7 repelling beads joined by 11 springs

Classical beads a to g move in three dimensions. Each of the springs ab, ac, ae, ag, bc, bd, bg, cd, cg, de, df has the energy r²/2, and each of the 21 pairs of beads adds 1/r², r being their distance. Springs can cross. Enclose the lowest energy E₀.

Bounds are rounded outwards (lower ones down, upper ones up), the best c down, and energies in other dimensions up. Gaps come from the printed bounds.

For any w > 0, 1/r² ≥ m(w) − wr²/2 with m = √(2w), and equality at w = 2/r⁴. Giving each pair a weight w leaves Σ m(w) plus a quadratic form in the positions, with the matrix Ω = L − L(w), where L is the springs' graph Laplacian and L(w) that of the weights. So Ω ⪰ 0 proves E₀ ≥ Σ m(w).

Equal weights. The degrees are 4, 4, 4, 4, 2, 1, 3, and det(λ − L) = λ(λ − 5)(λ⁵ − 17λ⁴ + 107λ³ − 305λ² + 381λ − 161). Its lowest nonzero root, 0.8542, must cover the eigenvalue 7w of L(w), so w = 0.122 (rounded down) and E₀ ≥ 10.37.

Paths. There are 11, 8, 2 pairs at graph distances D = 1, 2, 3. Try w = c/D⁴. By Cauchy–Schwarz a pair's r² is at most D times the sum of r² along a shortest path, so it loads each spring there by c/D³, shared equally among such paths. The loads, divided by c, are
df: 1 + 3/8 + 2/27 = 1.4491
bd cd: 1 + (7/3)/8 + (5/6)/27 = 1.3225
ae de: 1 + (7/3)/8 + (1/3)/27 = 1.304
ag: 1 + 1/8 = 1.125
ab ac: 1 + (5/6)/8 + (1/3)/27 = 1.1165
bg cg: 1 + (1/2)/8 + (1/2)/27 = 1.081
bc: 1
Loads up to 1 keep Ω ⪰ 0, so c ≈ 0.6901. The unrounded c gives m ≈ 1.1748, 0.2937, 0.1305 and E₀ ≥ 15.53. Testing Ω directly allows c = 0.7693, for 16.40.

Free weights. E is convex in the Gram matrix of the beads, so its minimum in 6 dimensions is easy to find, and its unrounded distances give the best w, here rounded down.
pairs | D | r | w | m
ab ac | 1 | 1.234 | 0.863 | 1.3138
ae | 1 | 1.318 | 0.662 | 1.1507
ag | 1 | 1.224 | 0.889 | 1.3334
bc | 1 | 1.136 | 1.2 | 1.5492
bd cd | 1 | 1.332 | 0.635 | 1.1269
bg cg | 1 | 1.225 | 0.888 | 1.3327
de | 1 | 1.350 | 0.602 | 1.0973
df | 1 | 1.333 | 0.633 | 1.1252
ad | 2 | 1.711 | 0.233 | 0.6826
be ce | 2 | 1.878 | 0.16 | 0.5657
bf cf | 2 | 2.504 | 0.0508 | 0.3187
dg | 2 | 2.269 | 0.0754 | 0.3883
ef | 2 | 2.361 | 0.0643 | 0.3586
eg | 2 | 2.461 | 0.0545 | 0.3302
af | 3 | 3.038 | 0.0234 | 0.2163
fg | 3 | 3.524 | 0.0129 | 0.1606
Ω has the diagonal 0.467, 0.203, 0.203, 1.187, 0.297, 0.165, 0.192, and exact elimination finds only the positive pivots 0.467, 0.163, 0.006, 0.525, 0.003, 0.0007. So E₀ ≥ 17.7080. Weights of 14 digits (<0.01 s) give 17.717797, and with the best of 150 descents in 3D,
17.717797 ≤ E₀ ≤ 17.717798.

Relative to the upper bound, the gap is 41% with equal weights, 12% with paths, 7.4% with the best c and under 0.0001% with free weights. The relaxed optimum spans 3 dimensions (numerically), with Σx² = 8.04, 2.55, 0.645 along its principal axes. The best energies found in 1D (25.1391) and in 2D (18.5880) obey the same bound.